Sum-rule bounds on the frontier π polarizability of luminol

Luminol, C₈H₇N₃O₂, has the SMILES Nc1cccc2c(=O)[nH][nH]c(=O)c12, whose order numbers its heavy atoms. It is held planar, with these (y, z) in Å: N1 (−1.36, −2.35), C2 (−0.26, −1.54), C3 (1.04, −2.10), C4 (2.17, −1.29), C5 (2.06, 0.10), C6 (0.79, 0.68), C7 (0.71, 2.16), O8 (1.67, 2.92), N9 (−0.57, 2.66), N10 (−1.72, 1.88), C11 (−1.71, 0.51), O12 (−2.80, −0.09), C13 (−0.38, −0.12), H on N1 (−1.26, −3.35), H on N1 (−2.28, −1.91). The other hydrogens lie on the outer bisectors, with C–H = 1.09 Å and N–H = 1.01 Å. Ĥ is the Coulomb Hamiltonian of 8 of its 16 valence π electrons (84 electrons in all are frozen) in 8 orbitals: π₅² π₆² π₇² π₈² of Hartree–Fock (RHF) in 6-31G, and the lowest 4 of the 5 virtual π combinations closest to the STO-3G space. Its rounded integrals define a finite-basis problem, not the continuum one. Energies are in Eh, with totals counted from E(RHF) = −619.836 Eh. The Fock levels are π₅ −0.457 (34% on N1), π₆ −0.371, π₇ −0.356, π₈ −0.303 (26% on N1), π₉ 0.128 (19% on C6), π₁₀ 0.184 (23% on C2), π₁₁ 0.278 (23% on C11) and π₁₂ 0.308. Percentages are uncertified weights of orbitals on atoms and, below, of vectors in excitations i → a of the RHF determinant (only the largest are listed).

ψ is the lowest of 1764 ¹A′ states (in Cs). An excited state n, at ω above it, has strength s = |⟨n|Y|ψ⟩|², where Y sums the electrons' coordinates. Bound α_yy = 2Σs/ω, and likewise α_zz, in atomic units, from the sums m_k = Σsωᵏ, which are expectation values in ψ, and a sharp floor under ω. Bounds are rounded outwards. Widths are taken from the printed bounds; other table entries, intermediate steps and diagnostics use unrounded values.

Y takes ψ into 1763 excited ¹A′ states, as 23% π₆ → π₉, 14% π₈ → π₁₁ and 12% π₇ → π₁₁. The lowest (77% π₈ → π₉) has ω ≥ Δ = 0.239. Both ψ and Δ come from an untimed diagonalization, and are then verified. The sums are m₀ = 9.57322, m₁ = 3.80785, m₂ = 1.57693 and m₃ = 0.694620. Putting every ω at Δ gives Unsöld's α_yy ≤ 2m₀/Δ = 19.146/0.239 ≈ 80.2. The mean is a₁ = m₁/m₀ = 0.39776, so by convexity α_yy ≥ 19.146/0.39776 ≈ 48.1. With the variance b₁² = m₂/m₀ − a₁² ≈ 0.00651, the worst case is a 2×2 matrix with elements a₁, b₁ and a* that has one level at Δ. That needs a* = 0.239 + 0.00651/(0.39776 − 0.239) ≈ 0.2800, so α_yy ≤ 19.146/(0.39776 − 0.00651/0.2800) ≈ 51.2. From m₃ the true element is a₂ ≈ 0.6835, and 19.146/(0.39776 − 0.00651/0.6835) ≈ 49.31 is a lower bound again. In general the sums through m_2k fix k Lanczos steps, and α_yy = 2m₀/(a₁ − b₁²/(a₂ − b₂²/…)). As the derivatives of 1/ω alternate in sign, this is too low when cut off after a_k (Gauss), and too high when closed by the a* that puts a pole at Δ (Radau):
k | a_k | b_k | a* | α_yy ≥ | ≤ | width/middle
1 | 0.3978 | 0.08068 | 0.2800 | 48.1 | 51.2 | 6.2%
2 | 0.6835 | 0.2956 | 0.4555 | 49.31 | 49.80 | 0.99%
3 | 0.8485 | 0.4307 | 0.7110 | 49.53 | 49.66 | 0.26%
4 | 1.193 | 0.5110 | 0.7814 | 49.591 | 49.625 | 0.069%
5 | 1.421 | 0.6644 | 0.9286 | 49.605 | 49.617 | 0.024%

The 5 steps take 15 ms. At k = 2, Gauss puts the rounded strengths 8.955 at 0.377 and 0.619 at 0.705, and Radau 0.792 at 0.239, 8.611 at 0.403 and 0.170 at 0.895. The uncertified spectrum's main lines are 2.54 at 0.351 (35% π₆ → π₁₀), 1.73 at 0.402 (23% π₈ → π₁₂) and 2.23 at 0.421 (63% π₇ → π₁₁). Radau's pole at Δ gives 13% of its bound, but the real level only 4.4% of α_yy. The upper side has 38% of the unrounded slack. The oscillator strengths sum to 2m₁ = 7.62, against 8 active electrons.

Z takes ψ into 1763 excited ¹A′ states, as 28% π₈ → π₉, 18% π₆ → π₁₀ and 9.3% π₆ → π₉. The lowest (77% π₈ → π₉) has ω ≥ Δ = 0.239. Here m₀ = 8.529, so α_zz ≤ 17.06/0.239 ≈ 71.4, and then:
k | a_k | b_k | a* | α_zz ≥ | ≤ | width/middle
1 | 0.3758 | 0.1115 | 0.3299 | 45.3 | 50.5 | 11%
2 | 0.6744 | 0.3365 | 0.5676 | 47.7 | 48.8 | 2.3%
3 | 0.8526 | 0.4273 | 0.8798 | 48.33 | 48.61 | 0.58%
4 | 1.260 | 0.5029 | 0.9040 | 48.503 | 48.570 | 0.14%

By each table's last row, the difference α_yy − α_zz lies in [1.035, 1.114], and its sign is settled at k = 2. At a frequency ν < 0.239, 2/ω becomes 1/(ω − ν) + 1/(ω + ν). At k = 5, the ν² coefficient of α_yy lies in [359.7, 362.1], and α_yy(ν) in:
ν | k = 1 | k = 2 | k = 5
0.072 | [49.7, 53.8] | [51.13, 51.88] | [51.552, 51.580]
0.14 | [54.9, 63.7] | [57.0, 59.2] | [58.00, 58.19]
0.22 | [69.3, 154.1] | [74.1, 104.9] | [79.4, 88.1]